Ground-state bootstrap of a soft mode with two components

On the whole of ℝ², with ħ = 1, H = ½(p_x² + p_y²) + V and
  V = 3(x² + y²) − 0.25(x² + y²)² + 0.5(x² + y²)³.
Bound the ground energy E₀ on both sides.

Bounds, including derived ones, are rounded outwards (lower ones down, upper ones up). Widths and growth factors come from the printed numbers, and keep two significant digits.

Expanded, V = 0.5x⁶ + 1.5x⁴y² + 1.5x²y⁴ + 0.5y⁶ − 0.25x⁴ − 0.5x²y² − 0.25y⁴ + 3x² + 3y². The ground state is invariant under y → −y, x → −x and (x, y) → (y, x). The partial derivatives of V are
  V_x = 3x⁵ + 6x³y² + 3xy⁴ − x³ − xy² + 6x
  V_y = 3x⁴y + 6x²y³ + 3y⁵ − x²y − y³ + 6y
Stationarity, ⟨[H, O]⟩ = 0, gives
  O = xp_x: ⟨p_x²⟩ = 3⟨x⁶⟩ + 6⟨x⁴y²⟩ + 3⟨x²y⁴⟩ − ⟨x⁴⟩ − ⟨x²y²⟩ + 6⟨x²⟩
So E₀ = ⟨ε⟩, with ε = 2x⁶ + 6x⁴y² + 6x²y⁴ + 2y⁶ − 0.75x⁴ − 1.5x²y² − 0.75y⁴ + 6x² + 6y².

Every state has ⟨O†O⟩ ≥ 0, and the ground state also has ⟨O†[H, O]⟩ ≥ 0, as O cannot lower its energy. For O = ∂_x + W, with a polynomial W, these are ⟨P⟩ ≥ 0 and ⟨N⟩ ≥ 0, where
  P = xV_x + W² − W_x, N = ½V_xx − 2WV_x + 0.5|∇W|², and likewise in the other variables.

From below:
  O = ∂_x + 2.5x + 0.2x³ + 0.2xy²: P₁ = 3.04x⁶ + 6.08x⁴y² + 3.04x²y⁴ + 11.65x² − 0.2y² − 2.5
  O = ∂_y + 2.5y + 0.2x²y + 0.2y³: P₂ = 3.04x⁴y² + 6.08x²y⁴ + 3.04y⁶ − 0.2x² + 11.65y² − 2.5
  ε − 0.5P₁ − 0.5P₂ = 0.48x⁶ + 1.44x⁴y² + 1.44x²y⁴ + 0.48y⁶ − 0.75x⁴ − 1.5x²y² − 0.75y⁴ + 0.275x² + 0.275y² + 2.5
This equals 2.483 + Σ vᵀGv, where the positive pivots of G's Gaussian elimination show that it is a sum of squares:
  v = (y², x², 1), G = [0.0242, 0.0232, −0.0189; 0.0232, 0.0242, −0.0189; −0.0189, −0.0189, 0.017], pivots ≈ 0.024, 0.0020, 0.0019
  v = (xy², x³, x), G = [0.4854, 0.47735, −0.3866; 0.47735, 0.48, −0.3871; −0.3866, −0.3871, 0.3128], pivots ≈ 0.49, 0.011, 3.7×10⁻⁴
  v = (y³, x²y, y), G = [0.48, 0.4773, −0.3871; 0.4773, 0.4853, −0.3866; −0.3871, −0.3866, 0.3128], pivots ≈ 0.48, 0.011, 3.6×10⁻⁴
Hence E₀ ≥ 2.483.

From above:
  O = ∂_x + 2.9x: N₃ = −17.4x⁶ − 34.8x⁴y² − 17.4x²y⁴ + 13.3x⁴ + 14.8x²y² + 1.5y⁴ − 36.3x² − 0.5y² + 7.205
  O = ∂_y + 2.9y: N₄ = −17.4x⁴y² − 34.8x²y⁴ − 17.4y⁶ + 1.5x⁴ + 14.8x²y² + 13.3y⁴ − 0.5x² − 36.3y² + 7.205
  −ε − 0.185N₃ − 0.185N₄ = 1.219x⁶ + 3.657x⁴y² + 3.657x²y⁴ + 1.219y⁶ − 1.988x⁴ − 3.976x²y² − 1.988y⁴ + 0.808x² + 0.808y² − 2.66585
This equals −2.675 + Σ vᵀGv:
  v = (y², x², 1), G = [0.01, 0.006, −0.006; 0.006, 0.01, −0.006; −0.006, −0.006, 0.00915], pivots ≈ 0.010, 0.0064, 0.0047
  v = (xy², x³, x), G = [1.237, 1.2135, −0.997; 1.2135, 1.219, −0.999; −0.997, −0.999, 0.82], pivots ≈ 1.2, 0.029, 0.0011
  v = (y³, x²y, y), G = [1.219, 1.21, −0.999; 1.21, 1.23, −0.997; −0.999, −0.997, 0.82], pivots ≈ 1.2, 0.029, 3.0×10⁻⁴
Hence E₀ ≤ 2.675.

Give weight 1 to x and y and weight 3 to each momentum. Both conditions, for all O up to a total weight, and stationarity, for products of two such O, form a semidefinite program in the moments. Its least and greatest ⟨H⟩ bound E₀, and its duals are checked exactly. The width between the bounds is relative to the zero-point energy, E₀ − min V ≈ 2.54.

constraints | free moments | lower | upper | width | seconds
⟨V⟩ with position moments only | 5 | −0.0001 | none | — | 0.02
weight 3, without ⟨O†[H, O]⟩ ≥ 0 | 5 | 2.493 | none | — | 0.03
weight 3 (12 operators) | 7 | 2.493 | 2.67 | 0.070 | 0.05
weight 4 (21 operators) | 12 | 2.5285 | 2.547 | 0.0073 | 0.09
weight 5 (33 operators) | 18 | 2.535376 | 2.53616 | 3.1×10⁻⁴ | 0.1
weight 6 (51 operators) | 24 | 2.5354369 | 2.535463 | 1.0×10⁻⁵ | 0.2
weight 7 (75 operators) | 33 | 2.53544272 | 2.53544278 | 2.4×10⁻⁸ | 0.6

Trial states give E₀ ≤ 2.5375 (Hartree product) and E₀ ≤ 2.53544274 (44 oscillator states a variable). The bootstrap's upper bound passes the first at weight 5.

With constraints left out at weight 5, each bound's distance from the opposite end of the best interval, [2.53544272, 2.53544274], grows by the factor in brackets:

restriction | lower | upper
momenta appear in no product | 2.5328 (×40) | 2.67 (×190)
no O above weight 3 mixes variables | 2.524 (×170) | 2.566 (×43)
⟨O†O⟩ only without momenta | 2.19 (×5200) | 2.65 (×160)
⟨O†[H, O]⟩ ≥ 0 only to weight 4, stationarity kept | 2.535374 (×1.0) | 2.5413 (×8.2)
⟨O†O⟩ only to weight 4 | 2.5285 (×100) | 2.547 (×16)

The same constraints bound other means. The further columns are uncertified.

mean of | certified at weight 5 | a loose optimum at weight 3, without ⟨O†[H, O]⟩ ≥ 0 | Hartree product state
x² | [0.18379, 0.18396] | 0.1895 | 0.18
x²y² | [0.03229, 0.03243] | 0.036 | 0.034
x⁴ | [0.09695, 0.09721] | 0.1077 | 0.096
p_x² | [1.36591, 1.36652] | 1.32 | 1.37

The loose optimum has ⟨x⁴⟩/⟨x²⟩² = 3.00, while the true ratio is in [2.864, 2.878]. O = x − 0.05x³ − 0.05xy² has zero mean, ⟨O[H, O]⟩ ≤ 0.4649 and ⟨O²⟩ ≥ 0.1711, so E₁ − E₀ ≤ 2.718 (diagonalization gives 2.716). The harmonic approximation min V + ½Σω, with min V ≈ 0 and ω ≈ 2.449, 2.449, gives 2.449, which is provably too low.